Four estimates tested against bounds for the quantum Fredrickson–Andersen model on an open chain of four sites

The bonds ⟨ij⟩ are 1–2, 2–3, 3–4. Each site is 0 or 1 (excited, at energy δ), and at least one is excited. A site flips with amplitude −g times its number of excited neighbours. On which side of the lowest eigenvalue E₀ do the usual estimates from three moments of a state φ fall?
  (a) g = 3; δ = −4; φ is built from a configuration of lowest energy
  (b) g = 1; δ = 1; φ is spread over all configurations

Bounds are rounded outwards (lower ones down, upper ones up), while estimates and Ritz values are rounded to the nearest. Percentages come from the rounded numbers as printed.

(a) No off-diagonal element is positive, so by Perron–Frobenius some ground state is nonnegative and has every symmetry. Up to the site permutation (1 4)(2 3), the amplitudes (with their weights) are ψ₁ on 1000 (2), ψ₂ on 0100 (2), ψ₃ on 1100 (2), ψ₄ on 1010 (2), ψ₅ on 1001 (1), ψ₆ on 0110 (1), ψ₇ on 1110 (2), ψ₈ on 1101 (2), ψ₉ on 1111 (1). The weight w counts the configurations that share an amplitude. H is symmetric for the squared norm Σ wψ², and ⟨H⟩ = Σ wψ(Hψ)/Σ wψ². On the amplitudes, H acts as
  (Hψ)₁ = −4ψ₁ − 3ψ₃
  (Hψ)₂ = −4ψ₂ − 3ψ₃ − 3ψ₆
  (Hψ)₃ = −3ψ₁ − 3ψ₂ − 8ψ₃ − 3ψ₇
  (Hψ)₄ = −8ψ₄ − 6ψ₇ − 3ψ₈
  (Hψ)₅ = −8ψ₅ − 6ψ₈
  (Hψ)₆ = −6ψ₂ − 8ψ₆ − 6ψ₇
  (Hψ)₇ = −3ψ₃ − 6ψ₄ − 3ψ₆ − 12ψ₇ − 3ψ₉
  (Hψ)₈ = −3ψ₄ − 3ψ₅ − 12ψ₈ − 6ψ₉
  (Hψ)₉ = −6ψ₇ − 12ψ₈ − 16ψ₉

φ = (0, 0, 0, 0, 0, 0, 0, 0, 1) has Hφ = (0, 0, 0, 0, 0, 0, −3, −6, −16) and H²φ = (0, 0, 9, 36, 36, 18, 84, 168, 346). Its means of H, H² and H³ are −16, 346, −8056, so its energy is η = −16, with variance σ² = 90 and third central moment κ = 360. In the span of φ and Hφ, the Ritz values are η + y ± √(y² + σ²) with y = κ/(2σ²), here −14 ± √(4 + 90) ≈ −23.695, −4.305, and φ's squared overlap with the lower state is p = [1 + y/√(y² + σ²)]/2 ≈ 0.603.

For any positive ψ, the lowest level is a weighted average of the entry-by-entry ratios Hψ/ψ, as the overlap of ψ with that nonnegative ground state shows. So the least ratio is a lower bound (Barta), while ⟨H⟩ is an upper bound. ψ = (1, 2, 5, 12, 10, 8, 20, 28, 50) gives Hψ = (−19, −47, −109, −300, −248, −196, −501, −702, −1256), with ratios of about −19, −23.5, −21.8, −25, −24.8, −24.5, −25.05, −25.07, −25.12. The least gives E₀ ≥ −25.12, and ⟨H⟩ = (−38 − 188 − 1090 − 7200 − 2480 − 1568 − 20040 − 39312 − 62800)/(2 + 8 + 50 + 288 + 100 + 64 + 800 + 1568 + 2500) ≤ −25.0401.

Hence −25.12 ≤ E₀ ≤ −25.0401, a gap of 0.88% of the trial energy's depth below the best unsymmetrized configuration (at −16). Numerically (uncertified) E₀ ≈ −25.0494, so the lower bound has 88% of the slack.

Set against that enclosure, the estimates from φ (with the Ritz values and p unrounded) are
  Weinstein, η − σ: −25.487, below E₀
  Temple, η − σ²/(β − η) with the upper Ritz value for β: −23.695, above E₀
  Davidson, which multiplies the lower Ritz value's gain on η by 2 − p: −26.749, below E₀
  connected moments, η − σ⁴/κ: −38.500, below E₀
Temple's formula has returned the lower Ritz value, an upper bound: it needs a β that is at most the second level.

(b) Now
  (Hψ)₁ = ψ₁ − ψ₃
  (Hψ)₂ = ψ₂ − ψ₃ − ψ₆
  (Hψ)₃ = −ψ₁ − ψ₂ + 2ψ₃ − ψ₇
  (Hψ)₄ = 2ψ₄ − 2ψ₇ − ψ₈
  (Hψ)₅ = 2ψ₅ − 2ψ₈
  (Hψ)₆ = −2ψ₂ + 2ψ₆ − 2ψ₇
  (Hψ)₇ = −ψ₃ − 2ψ₄ − ψ₆ + 3ψ₇ − ψ₉
  (Hψ)₈ = −ψ₄ − ψ₅ + 3ψ₈ − 2ψ₉
  (Hψ)₉ = −2ψ₇ − 4ψ₈ + 4ψ₉

φ = (1, 1, 1, 1, 1, 1, 1, 1, 1) has Hφ = (0, −1, −1, −1, 0, −2, −2, −1, −2) and H²φ = (1, 2, 1, 3, 2, 2, 1, 2, 0). Its means of H, H² and H³ are −16/15, 24/15, −24/15, so η = −16/15, with σ² = 104/225 and κ = 3688/3375. The Ritz values are 3/26 ± √(212521/152100 + 104/225) ≈ −1.248, 1.479, and p ≈ 0.933.

ψ = (15, 41, 34, 47, 26, 59, 56, 42, 53) gives Hψ = (−19, −52, −44, −60, −32, −76, −72, −53, −68), with ratios of about −1.27, −1.27, −1.29, −1.28, −1.23, −1.29, −1.29, −1.26, −1.28. The least gives E₀ ≥ −22/17 ≥ −1.2942, and ⟨H⟩ = (−570 − 4264 − 2992 − 5640 − 832 − 4484 − 8064 − 4452 − 3604)/(450 + 3362 + 2312 + 4418 + 676 + 3481 + 6272 + 3528 + 2809) ≤ −1.2780.

Hence −1.2942 ≤ E₀ ≤ −1.2780, a gap of 0.71% of the trial energy's depth below the best unsymmetrized configuration (at 1). Numerically E₀ ≈ −1.2782, so the lower bound has 99% of the slack.

Set against that enclosure, the estimates from φ (with the Ritz values and p unrounded) are
  Weinstein: −1.747, below E₀
  Temple: −1.248, above E₀
  Davidson: −1.260, above E₀
  connected moments: −1.262, above E₀